Proving Temple's hypothesis for ¹A₁, ³B₂ and ¹B₂ in Li₂H⁵⁺ (equilateral triangle, R = 2 bohr)

Two electrons move in the continuum around fixed nuclei: Li(1), Li(2) and H form an equilateral triangle of side R, where R = 2. In atomic units Ĥ = h₁ + h₂ + 1/r₁₂, with h = −∇²/2 − 3/r_Li(1) − 3/r_Li(2) − 1/r_H. Energies omit the nuclear repulsion, 2·3/2 + 9/2 = 7.5. The point group is C2v, with Li(1) at (0, 1.00, −0.25), Li(2) at (0, −1.00, −0.25) and H at (0, 0, 1.48). In each of the sectors ¹A₁ (totally symmetric), ³B₂ (transforming like y) and ¹B₂, the levels are E₀ ≤ E₁ ≤ …, with each multiplet counted once. How much repulsion must a bound on E₁ keep for Temple's inequality to bound E₀?

Bounds are rounded outwards (lower ones and ρ down, upper ones up). Gaps and widths come from the printed numbers, and the gaps are rounded up.

For a normalized ψ of K symmetrized correlated Gaussians, λ = ⟨Ĥ⟩ is an upper bound and r = (Ĥ − λ)ψ is the residual. If λ < ρ ≤ E₁, then (Ĥ − E₀)(Ĥ − ρ) ≥ 0, which gives Temple's E₀ ≥ λ − ‖r‖²/(ρ − λ). Even with half its kinetic energy, h is certified to stay above −12.9. So with T the electrons' kinetic energy and any s > 0, Ĥ + c ≥ (T + s)/2 for c = 25.8 + s/2. Dividing the product by Ĥ + c discounts the residual's short wavelengths, and gives the weighted bound E₀ ≥ λ − μ(ρ + c)/(ρ − λ) for a certified μ ≥ 2⟨r|(T + s)⁻¹|r⟩. Both norms are rounded up far enough to cover the rounding of λ.

The states of h below −2.01 are counted by the eigenvalues above 1 of its Birman–Schwinger kernel. Expanding that in 1518 Sturmians, with a bound on the rest, shows that eigenvalue number 12 is at most 0.967, so there are only 11: 5×a₁ + 3×b₂ + 2×b₁ + a₂. Gaussian orbitals |i⟩ approximate those, and 4×a₁ + b₁ + 3×b₂ + a₂ more, marked °, allow for correlation. Bounds on their residuals prove h ≥ Σ eᵢ|i⟩⟨i| − 2.01(1 − P), where P projects on all 20. These are the main ones used below, with their radius about the centre of charge, their mean inverse distance from each kind of centre (which shows where they sit) and their e:

orbital | √⟨r²⟩ | ⟨1/r_Li(1)⟩ | ⟨1/r_H⟩ | e
1a₁ | 1.12 | 1.70 | 0.52 | −6.623
1b₂ | 1.16 | 1.80 | 0.50 | −6.419
2a₁ | 1.36 | 0.77 | 1.07 | −3.631
3a₁ | 1.45 | 0.84 | 0.50 | −3.205
2b₂ | 1.9 | 0.66 | 0.61 | −2.616
3b₂ | 2.3 | 0.64 | 0.35 | −2.396
6a₁° | 1.9 | 0.85 | 0.78 | −1.797
4b₂° | 1.3 | 1.16 | 0.51 | −1.531
6b₂° | 2.1 | 1.36 | 0.42 | −0.773

Without repulsion a configuration has its bare energy, the sum of its e. A state with an electron outside P is only known to lie above −6.623 − 2.01 = −8.633, a ceiling on every bound from these orbitals. Bazley's projection restores part of the repulsion: by Cauchy–Schwarz, 1/r₁₂ is at least the operator that is (Q r₁₂ Q)⁻¹ on a set Q of configurations and 0 elsewhere, so that replacement lowers every level. A bound is set either by an eigenvalue of the matrix inside Q or by something left outside. Q starts from the lowest two configurations. Each later step adds the lowest one outside if that holds the bound down, and otherwise the one that gains most at that step. The first few give a certificate: with their bare energies D on a diagonal and a rounded matrix M ≥ Q r₁₂ Q, completing squares in D + M⁻¹ − x leaves as many negative ones as there are eigenvalues below x. That is done with the exact M⁻¹ and shown rounded, without terms under 0.0005, and rounding M and x can leave it a little below the table's row for the same configurations. The conclusions use each table's last row, and not these short certificates. Each table also shows how far below λ the two bounds on E₀ fall with that ρ, rounded up.

¹A₁ has 9·10/2 (a₁⊗a₁) + 6·7/2 (b₂⊗b₂) + 3·4/2 (b₁⊗b₁) + 2·3/2 (a₂⊗a₂) = 75 configurations. With K = 128 (9.7 s), λ = −12.5524427, ‖r‖² = 0.511, s = 5, c = 28.3 and μ = 4.30×10⁻⁶.

added to Q | its bare energy | ρ set by | ρ | ρ − λ | Temple gap | weighted gap
nothing |  | (1b₂)² | −12.838 | −0.2855573 | no bound | no bound
(1a₁)² | −6.623 − 6.623 = −13.246 | Q's matrix | −12.510 | 0.0424427 | 12.1 | 0.0015998
(1b₂)² | −6.419 − 6.419 = −12.838 | Q's matrix | −11.637 | 0.9154427 | 0.559 | 0.0000783
1a₁ 2a₁ | −6.623 − 3.631 = −10.254 | Q's matrix | −11.621 | 0.9314427 | 0.549 | 0.0000770
1a₁ 3a₁ | −6.623 − 3.205 = −9.828 | Q's matrix | −11.607 | 0.9454427 | 0.541 | 0.0000760
1b₂ 6b₂° | −6.419 − 0.773 = −7.192 | Q's matrix | −11.596 | 0.9564427 | 0.535 | 0.0000751
1b₂ 3b₂ | −6.419 − 2.396 = −8.815 | Q's matrix | −11.579 | 0.9734427 | 0.525 | 0.0000739
all 75 |  | Q's matrix | −11.446 | 1.1064427 | 0.462 | 0.0000656

In this order it takes one configuration to lift ρ above λ. For the first three, with x = −11.622:

rows of M | rows of M⁻¹, to four decimals | diagonal of D + M⁻¹ − x
1.360  −0.645  0.008 | 0.9455  0.4438  0.0494 | −0.6785
−0.645  1.397  −0.205 | 0.4438  0.9371  0.1116 | −0.2789
0.008  −0.205  1.690 | 0.0494  0.1116  0.6050 | 1.9730

The quadratic form is about 1.973(v₃ + 0.025v₁ + 0.057v₂)² − 0.680(v₁ − 0.649v₂)² + 0.0008v₂². Outside Q nothing is below 1a₁ 3a₁ at −9.828, so E₁ ≥ −11.622, against the table's −11.621.

³B₂ has 9·6 (a₁⊗b₂) + 3·2 (b₁⊗a₂) = 60 configurations. With K = 128 (9.2 s), λ = −12.5172381, ‖r‖² = 0.415, s = 5, c = 28.3 and μ = 2.01×10⁻⁶.

added to Q | its bare energy | ρ set by | ρ | ρ − λ | Temple gap | weighted gap
nothing |  | 1b₂ 2a₁ | −10.050 | 2.4672381 | 0.169 | 0.0000149
1a₁ 1b₂ | −6.623 − 6.419 = −13.042 | 1b₂ 2a₁ | −10.050 | 2.4672381 | 0.169 | 0.0000149
1b₂ 2a₁ | −6.419 − 3.631 = −10.050 | 1b₂ 3a₁ | −9.624 | 2.8932381 | 0.144 | 0.0000130
1b₂ 3a₁ | −6.419 − 3.205 = −9.624 | Q's matrix | −9.492 | 3.0252381 | 0.138 | 0.0000125
1b₂ 6a₁° | −6.419 − 1.797 = −8.216 | Q's matrix | −9.483 | 3.0342381 | 0.137 | 0.0000125
2a₁ 3b₂ | −3.631 − 2.396 = −6.027 | Q's matrix | −9.479 | 3.0382381 | 0.137 | 0.0000125
1a₁ 4b₂° | −6.623 − 1.531 = −8.154 | Q's matrix | −9.475 | 3.0422381 | 0.137 | 0.0000125
all 60 |  | Q's matrix | −9.452 | 3.0652381 | 0.136 | 0.0000124

Dropping the repulsion already gives ρ > λ. For the first three, with x = −9.493:

rows of M | rows of M⁻¹, to four decimals | diagonal of D + M⁻¹ − x
2.025  −0.143  −0.231 | 0.5050  0.0442  0.0710 | −3.0440
−0.143  1.800  −0.103 | 0.0442  0.5613  0.0399 | 0.0043
−0.231  −0.103  1.707 | 0.0710  0.0399  0.5978 | 0.4668

The quadratic form is about −3.044(v₁ − 0.015v₂ − 0.023v₃)² + 0.468(v₃ + 0.087v₂)² + 0.0014v₂². Outside Q nothing is below 1a₁ 2b₂ at −9.239, so E₁ ≥ −9.493, against the table's −9.492.

¹B₂ has 9·6 (a₁⊗b₂) + 3·2 (b₁⊗a₂) = 60 configurations. With K = 256 (37 s), λ = −11.3323450, ‖r‖² = 0.279, s = 5, c = 28.3 and μ = 1.59×10⁻⁶.

added to Q | its bare energy | ρ set by | ρ | ρ − λ | Temple gap | weighted gap
nothing |  | 1b₂ 2a₁ | −10.050 | 1.2823450 | 0.218 | 0.0000227
1a₁ 1b₂ | −6.623 − 6.419 = −13.042 | 1b₂ 2a₁ | −10.050 | 1.2823450 | 0.218 | 0.0000227
1b₂ 2a₁ | −6.419 − 3.631 = −10.050 | 1b₂ 3a₁ | −9.624 | 1.7083450 | 0.164 | 0.0000174
1b₂ 3a₁ | −6.419 − 3.205 = −9.624 | Q's matrix | −9.457 | 1.8753450 | 0.149 | 0.0000160
1b₂ 6a₁° | −6.419 − 1.797 = −8.216 | Q's matrix | −9.445 | 1.8873450 | 0.148 | 0.0000159
1a₁ 4b₂° | −6.623 − 1.531 = −8.154 | Q's matrix | −9.440 | 1.8923450 | 0.148 | 0.0000159
1a₁ 2b₂ | −6.623 − 2.616 = −9.239 | Q's matrix | −9.435 | 1.8973450 | 0.148 | 0.0000159
all 60 |  | Q's matrix | −9.406 | 1.9263450 | 0.145 | 0.0000156

Dropping the repulsion already gives ρ > λ. For the first three, with x = −9.458:

rows of M | rows of M⁻¹, to four decimals | diagonal of D + M⁻¹ − x
0.736  −0.146  −0.110 | 1.4011  0.1301  0.1108 | −2.1829
−0.146  1.723  −0.177 | 0.1301  0.5991  0.0753 | 0.0071
−0.110  −0.177  1.599 | 0.1108  0.0753  0.6413 | 0.4753

The quadratic form is about −2.183(v₁ − 0.060v₂ − 0.051v₃)² + 0.481(v₃ + 0.170v₂)² + 0.0010v₂². Outside Q nothing is below 1a₁ 2b₂ at −9.239, so E₁ ≥ −9.458, against the table's −9.457.

Below, E₀ is enclosed by λ and the smallest gap. Separate Ritz calculations bound E₁ from above. The width of E₀'s enclosure is given relative to the ionization energy (the ion's ground energy, from a separate trial function, less this level's upper bound: −6.620 + 12.552 = 5.932 for ¹A₁, −6.620 + 12.517 = 5.897 for ³B₂, −6.620 + 11.332 = 4.712 for ¹B₂).

sector | leading configurations of E₀ → E₁ (uncertified) | E₀ | width | E₁ | E₁ − E₀
¹A₁ | (1a₁)² (66%) → (1b₂)² (64%) | [−12.5525083, −12.5524427] | 0.0011% | [−11.446, −11.291] | [1.106, 1.262]
³B₂ | 1a₁ 1b₂ (over 99%) → 1b₂ 2a₁ (96%) | [−12.5172505, −12.5172381] | 0.00021% | [−9.452, −9.433] | [3.065, 3.085]
¹B₂ | 1a₁ 1b₂ (96%) → 1b₂ 2a₁ (87%) | [−11.3323606, −11.3323450] | 0.00033% | [−9.406, −9.372] | [1.926, 1.961]

The second Ritz value of ψ's Gaussians, −9.380 in ³B₂ and −9.325 in ¹B₂, is above E₁ and would be a false ρ. The lowest triplet is ³B₂, as the same methods give ³A₁ ≥ −9.648, ³B₁ ≥ −9.199 and ³A₂ ≥ −9.004.